How a Zeeman field on Ge polarizes the rest of HGeN

HGeN is linear, in the order H–Ge–N along z. It has Ge–H = 1.53 Å and Ge–N = 1.64 Å. Ĥ is the Coulomb Hamiltonian of 10 electrons (30 more are frozen) in 9 orbitals: 8σ² 9σ² 10σ² 4π⁴ of Hartree–Fock (RHF) in cc-pVDZ, and the 4 virtual combinations closest to the STO-3G space. Its rounded integrals define a finite-basis problem, not the continuum one. Energies are in Eh, with totals counted from E(RHF) = −2130.198 Eh. The Fock levels are 8σ −1.010 (70% on N), 9σ −0.674 (55% on Ge), 10σ −0.447 (68% on N), 4π −0.359 (62% on N), 11σ 0.151 (39% on Ge), 5π 0.168 (62% on Ge) and 12σ 0.726 (58% on Ge). Percentages are uncertified weights of orbitals on atoms and, below, of vectors in excitations i → a of the RHF determinant (only the largest are listed).

ψ is the lowest of 1436 ¹A₁ states (in C₂v), with energy E₀. Let O_b be the valence spin S_z on atom b, in Löwdin-orthogonalized projections of the valence STO-3G functions. Adding −εO_a to Ĥ, where a is Ge, changes ⟨O_b⟩ by εR_b to first order. Bound R_b, first when b is N. Bounds are rounded outwards. Widths are taken from the printed bounds; other table entries, intermediate steps and diagnostics use unrounded values.

As an exception, the self-response's ratio to the uncoupled one comes from the printed numbers. Its range is rounded outwards.

R_b = 2⟨f|K⁻¹|g⟩, where K = Ĥ − E₀, and f and g are O_aψ and O_bψ, both triplets. An untimed diagonalization, then verified, supplies ψ and the gap in K ⪰ Δ for each symmetry in which f has a part:
symmetry | states | lowest state | Δ | f consists of | ‖f‖ | ‖g‖ | ⟨f, g⟩
³A₁ | 1880 | 84% 4π → 5π | 0.150 | 50% 4π → 5π and 15% 9σ → 11σ | 0.8081 | 0.7317 | −0.517

For any x and y, with residuals r = f − Kx and s = g − Ky, J = ⟨f, y⟩ + ⟨x, s⟩ is off by ⟨r|K⁻¹|s⟩. As ‖2K⁻¹ − 1/Δ‖ ≤ 1/Δ, R_b lies in 2J + (⟨r, s⟩ ± ‖r‖‖s‖)/Δ (Barnsley–Robinson). With x = y = 0 this is (−0.5170 ± 0.8081×0.7317)/0.150 ≈ [−7.39, 0.50]. Taking x = f/ω, with f's mean excitation energy ω = 0.327, and y likewise, gives −3.7107 + (−0.5976 ± 0.7729×0.8654)/0.150 ≈ [−12.16, −3.23]. Later rows make J stationary in larger spaces: the span of O_cψ over all atoms c, or excitations of the determinant. Widths are relative to the uncertified R_b = −5.94.
x and y | dimension | ms | 2J | centre shift | ± | R_b | relative width | R_a
x = y = 0 | 0 | 14 | 0 | −3.447 | 3.942 | [−7.39, 0.50] | 133% | [0.00, 8.71]
x ∝ f, y ∝ g | 1 | 27 | −3.711 | −3.984 | 4.459 | [−12.16, −3.23] | 150% | [3.99, 11.97]
span of all O_cψ | 2 | 24 | −3.756 | −4.656 | 4.829 | [−13.25, −3.58] | 163% | [4.23, 13.53]
singles | 8 | 66 | −3.169 | −7.583 | 8.235 | [−18.99, −2.51] | 277% | [3.55, 20.56]
up to doubles | 73 | 96 | −3.32 | −7.243 | 7.866 | [−18.43, −2.69] | 265% | [3.71, 20.07]
up to triples | 373 | 54 | −5.581 | −2.262 | 2.454 | [−10.30, −5.38] | 83% | [6.15, 11.05]
up to quadruples | 972 | 110 | −5.771 | −1.144 | 1.261 | [−8.18, −5.65] | 43% | [6.33, 9.03]
up to quintuples | 1568 | 230 | −5.933 | −0.059 | 0.071 | [−6.07, −5.92] | 2.5% | [6.52, 6.68]

The 2 vectors made from the correlated ψ give an interval 1.6 times narrower than the 73 excitations of the determinant.

For all atoms, beside the uncertified sum over uncoupled RHF orbitals:
b | bonds from Ge | ⟨f, g⟩ | uncoupled | x ∝ f, y ∝ g | span of all O_cψ | up to quintuples | first of all the trial spaces to fix the sign
Ge | 0 | 0.6530 | 1.344 | [3.99, 11.97] | [4.23, 13.53] | [6.52, 6.68] | x ∝ f, y ∝ g
H | 1 | −0.1360 | −0.225 | [−2.00, 0.35] | [−1.76, 0.82] | [−0.647, −0.564] | up to quadruples
N | 1 | −0.5170 | −1.119 | [−12.16, −3.23] | [−13.25, −3.58] | [−6.07, −5.92] | x ∝ f, y ∝ g

The signs provably alternate with the number of bonds. By the best bounds on R_a, the self-response is 4.85 to 4.98 times the uncoupled one.